When does the finite-range well r³(1 − r⁴) first bind in the s wave? Pointwise and averaged bounds

Take H = −∇² − g v(r) (ħ = 1, mass ½) in the continuum in three dimensions, with v(r) = r³(1 − r⁴) for r < 1 and v = 0 beyond. Bound states with ℓ = 0 appear at g = g₁, g₂, …. Write the radial function at zero energy as f, and bound g₁ by iterating from f₀ = 1 − r/2. Compare the start 1 − r²/3, and the case of ℓ = 1.

Bounds are rounded outwards (lower ones down, upper ones up), and Temple's parameter ρ is rounded down. Errors and gaps come from the printed numbers.

Let h = Gf be the bounded solution of −h″ − 2h′/r = v f on r ≤ 1 with h′(1) = −h(1), which joins on to the radial function 1/r outside. G has a positive kernel and eigenvalues 1/gⱼ, so g₁ lies between the extremes of f/Gf for any positive f (Collatz–Wielandt). Put fₙ₊₁ = Gfₙ.

v f₀ = r³ − r⁴/2 − r⁷ + r⁸/2
f₁ = 1/18 − r⁵/30 + r⁶/84 + r⁹/90 − r¹⁰/220
f₀/f₁ has an interior minimum just above 12.24 at r ≈ 0.88, and has its maximum 1/(1/18) = 18 at r = 0.
v f₁ = r³/18 − r⁷/18 − r⁸/30 + r⁹/84 + 2r¹²/45 − 19r¹³/1155 − r¹⁶/90 + r¹⁷/220
f₂ = 12997/2962575 − r⁵/540 + r⁹/1620 + r¹⁰/3300 − r¹¹/11088 − r¹⁴/4725 + 19r¹⁵/277200 + r¹⁸/30780 − r¹⁹/83600
f₁/f₂ has its minimum (47/1155)/(5693/1755600) = 71440/5693 ≈ 12.549 at r = 1, and has its maximum (1/18)/(12997/2962575) = 329175/25994 ≈ 12.663 at r = 0.

G is symmetric, so aᵢ₊ⱼ = ∫₀¹ r² v fᵢ fⱼ dr depends only on i + j, and each aₖ/aₖ₊₁ is a Rayleigh quotient above g₁.
a₀ = 1/6 − 1/7 + 1/32 − 1/10 + 1/11 − 1/48 = 929/36960 ≈ 0.02513528
a₁ = 1161211/581981400 ≈ 0.001995272, a₀/a₁ = 58513065/4644844 ≈ 12.59742
a₂ ≈ 0.000158652294, a₁/a₂ ≈ 12.57638
a₃ ≈ 0.0000126161595, a₂/a₃ ≈ 12.57532
a₄ ≈ 1.00325201×10⁻⁶, a₃/a₄ ≈ 12.57526

Temple's inequality needs a number ρ ≤ g₂. Here Tr G = ∫₀¹ r v dr = 4/45 ≈ 0.088889, so g₁ ≤ a₁/a₂ ≤ 12.58 gives g₂ ≥ 1/(4/45 − 1/12.58) ≥ 106. With ρ = 106, g₁ ≥ (ρaₖ₊₁ − aₖ)/(ρaₖ₊₂ − aₖ₊₁) if the numerator is positive, and k = 0 gives about 0.186364/0.0148219. The row for fₙ gives the extremes of fₙ₋₁/fₙ, and then Temple's lower and Rayleigh's upper bound from the unrounded moments up to a₂ₙ, each pair with its relative gap.

iterate | least ratio | greatest | gap/g₁ | Temple | Rayleigh | gap/g₁
f₁ | 12.24 | 18.0 | 46% | 12.5735 | 12.5764 | 0.023%
f₂ | 12.548 | 12.664 | 0.92% | 12.5752566 | 12.5752647 | 0.000064%

A validated node count gives 12.57526100 < g₁ < 12.57526101, and g₂ ≈ 213.0. Measured from the middle of that interval, the last step divided the least ratio's error by 12 and Rayleigh's by 310.

Starting instead from f₀ = 1 − r²/3:
v f₀ = r³ − r⁵/3 − r⁷ + r⁹/3
f₁ = 248/3465 − r⁵/30 + r⁷/168 + r⁹/90 − r¹¹/396
f₀/f₁ has an interior minimum just above 12.45 at r ≈ 0.79, and has its maximum 1/(248/3465) = 3465/248 ≈ 13.972 at r = 0.
v f₁ = 248r³/3465 − 248r⁷/3465 − r⁸/30 + r¹⁰/168 + 2r¹²/45 − 47r¹⁴/5544 − r¹⁶/90 + r¹⁸/396
f₂ = 10303/1814400 − 124r⁵/51975 + 124r⁹/155925 + r¹⁰/3300 − r¹²/26208 − r¹⁴/4725 + 47r¹⁶/1507968 + r¹⁸/30780 − r²⁰/166320
f₁/f₂ has an interior minimum just above 12.5694 at r ≈ 0.89, and has its maximum (248/3465)/(10303/1814400) = 1428480/113333 ≈ 12.604 at r = 0.
a₀ = 1/6 − 1/12 − 4/45 + 1/18 − 1/126 = 53/1260 ≈ 0.04206349
a₁ ≈ 0.0033442284, a₀/a₁ ≈ 12.57794
a₂ ≈ 0.00026593485, a₁/a₂ ≈ 12.57537
So a₁/a₂ gives g₁ ≤ 12.57537, an error of 0.00087% instead of 0.0091%, and f₁/f₂ lies between 12.5694 and 12.605, a gap of 0.28% instead of 0.92%.

For ℓ = 1, the radial function is r f, −h″ − 4h′/r = v f with h′(1) = −3h(1), and aᵢ₊ⱼ = ∫₀¹ r⁴ v fᵢ fⱼ dr. From f₀ = 1 − 3r/4:
v f₀ = r³ − 3r⁴/4 − r⁷ + 3r⁸/4
f₁ = 7/540 − r⁵/40 + r⁶/72 + r⁹/108 − 3r¹⁰/520
f₀/f₁ has an interior minimum just above 44.2 at r ≈ 0.78, and has its maximum 1/(7/540) = 540/7 ≈ 77.143 at r = 0. Then f₂ is found in the same way, but not written out.
a₀ = 1/8 − 1/6 + 9/160 − 1/12 + 3/26 − 9/224 = 47/7280 ≈ 0.006456044
a₁ = 977941/6884008560 ≈ 0.0001420598, a₀/a₁ = 311104233/6845587 ≈ 45.44595
a₂ ≈ 3.1300352×10⁻⁶, a₁/a₂ ≈ 45.38601
a₃ ≈ 6.8972436×10⁻⁸, a₂/a₃ ≈ 45.38096
a₄ ≈ 1.5198726×10⁻⁹, a₃/a₄ ≈ 45.38041
Tr G = 4/135 ≈ 0.029630 and g₁ ≤ a₁/a₂ ≤ 45.39 allow ρ = 131. Temple's quotient at f₂ is about (5.9053539×10⁻⁶)/(1.3013087×10⁻⁷), so the moments give 45.38011 ≤ g₁ ≤ 45.380407, while f₁/f₂ lies between 45.28 and 46.26. These gaps are 0.00065% and 2.2% of the node count's g₁ ≈ 45.3803.